A strict-correlation bound on the ground state of five electrons hopping on 8 sites of a body-centred cubic lattice

A finite lattice model has five spin-½ electrons, at most two per site. With coordinates in units of 1/√3, the sites are A (0,0,0), B (2,2,0), C (4,2,0), D (1,1,1), E (3,1,1), F (3,3,1), G (2,0,2), H (2,2,2). The Coulomb pair energy 60/r is rounded to w = 60, 52, 37, 31, 30, 24, 23 at squared distances r² = 1, 4/3, 8/3, 11/3, 4, 19/3, 20/3. A pair on one site has w = 90. An attraction −w to each of B, C and G (−90 on the site itself) gives the rounded site energies v = A −97, B −179, C −172, D −151, E −180, F −151, G −157, H −141. With n_i counting the particles on site i, the Hamiltonian is Ĥ = T + Σ v_i n_i + W, where W is the total repulsion and T hops with amplitude −t = −20 along the bonds AD, BD, BE, BF, CE, CF, DG, DH, EG, EH, FH. E₀ is its lowest eigenvalue.

Bounds are rounded outwards (lower ones down, upper ones up). Gaps come from the printed numbers.

The pair energies are
   A  B  C  D  E  F  G  H
A 90 37 23 60 31 24 37 30
B    90 52 60 60 60 37 52
C       90 31 60 60 30 37
D          90 52 37 60 60
E             90 52 60 60
F                90 31 60
G                   90 52
H                      90

Upper bounds. Without hopping, the best configuration (list of occupied sites) is ABCCG, with repulsion 37 + 23 + 23 + 37 + 52 + 52 + 37 + 90 + 30 + 30 = 411 and site energy −777, so E₀ ≤ −366. A trial vector from diagonalizing 1568 states of least |S_z| gives E₀ ≤ −491.01, with ⟨n⟩ = A 0.37, B 0.67, C 1.21, D 0.63, E 0.40, F 0.54, G 0.98, H 0.20. Gaps are relative to the 125.01 that hopping gains.

Lower bounds. For any potential u, Ĥ = (T + Σ (v_i + u_i) n_i) + (W − Σ u_i n_i). The first part describes free fermions, and is at least the sum of its lowest filled levels, which are rounded down here. The second is classical, and is at least its minimum over the 504 configurations.
1. Take u = 0. The filled levels sum to −2·225.96 − 2·183.12 − 176.69 = −994.85. The classical minimum is 379, at AACFG. So E₀ ≥ −615.85 (gap 99.86%).
2. Take u = −v, which leaves bare hopping. The filled levels sum to −2·60.26 − 2·25.08 − 11.84 = −182.52. The classical minimum is 411 − 777 = −366, at ABCCG. So E₀ ≥ −548.52 (gap 46%).
3. Take the mean field of the trial occupations, Σ_{j≠i} w_ij ⟨n_j⟩ + 45⟨n_i⟩, rounded and shifted: u = (0, 73, 36, 65, 99, 57, 33, 70). The filled levels sum to −2·161.05 − 2·139.28 − 120.64 = −721.30. The classical minimum is 481 − 320 = 161, at ADEEF. So E₀ ≥ −560.30 (gap 55%).
4. Maximize over u, which is Kohn–Sham theory with the strictly correlated functional, and round: u = (0, 76, 64, 67, 91, 55, 51, 51). The filled levels sum to −2·155.61 − 2·122.97 − 110.70 = −667.86. The classical minimum is 427 − 282 = 145, at ABCEG (tied with ABCFG, ABCGH, BCDFG and CDEFG). So E₀ ≥ −522.86 (gap 25%).

Before u is rounded, mixtures of the free ground states and of the classical minima share one density, A 0.34, B 0.56, C 1.00, D 0.66, E 0.50, F 0.68, G 1.00, H 0.27 (uncertified; rounding makes them total 5.01). The determinant of the filled levels is itself a trial state, with energy at most −478.8. The gap of 31.85 has two sources: the trial vector lies 8.14 above step 4's sum of levels and 23.71 above its classical minimum. Eight of the vector's likeliest configurations are
configuration | repulsion W | Σu | W − Σu above its minimum | probability
BCDFG | 458 | 313 | 0 | 0.066
BCCDG | 473 | 322 | 6 | 0.063
ABCFG | 391 | 246 | 0 | 0.043
BCDEG | 502 | 349 | 8 | 0.036
ABCEG | 427 | 282 | 0 | 0.032
ABCCG | 411 | 255 | 11 | 0.028
CDEFG | 473 | 328 | 0 | 0.026
BCFGG | 458 | 297 | 16 | 0.022

Changing the hopping, with u optimized anew and each gap relative to that hopping's gain:
t | E₀ ≥, with u = 0 | E₀ ≥, best u | E₀ ≤ | gap
1 | −511.5 | −369.24 | −367.49 | 117%
3 | −515.0 | −381.82 | −373.94 | 99.24%
10 | −546.0 | −436.50 | −414.71 | 45%
20 | −615.9 | −522.86 | −491.01 | 25%
30 | −697.4 | −610.45 | −574.46 | 17%
100 | −1317.6 | −1236.67 | −1198.53 | 4.6%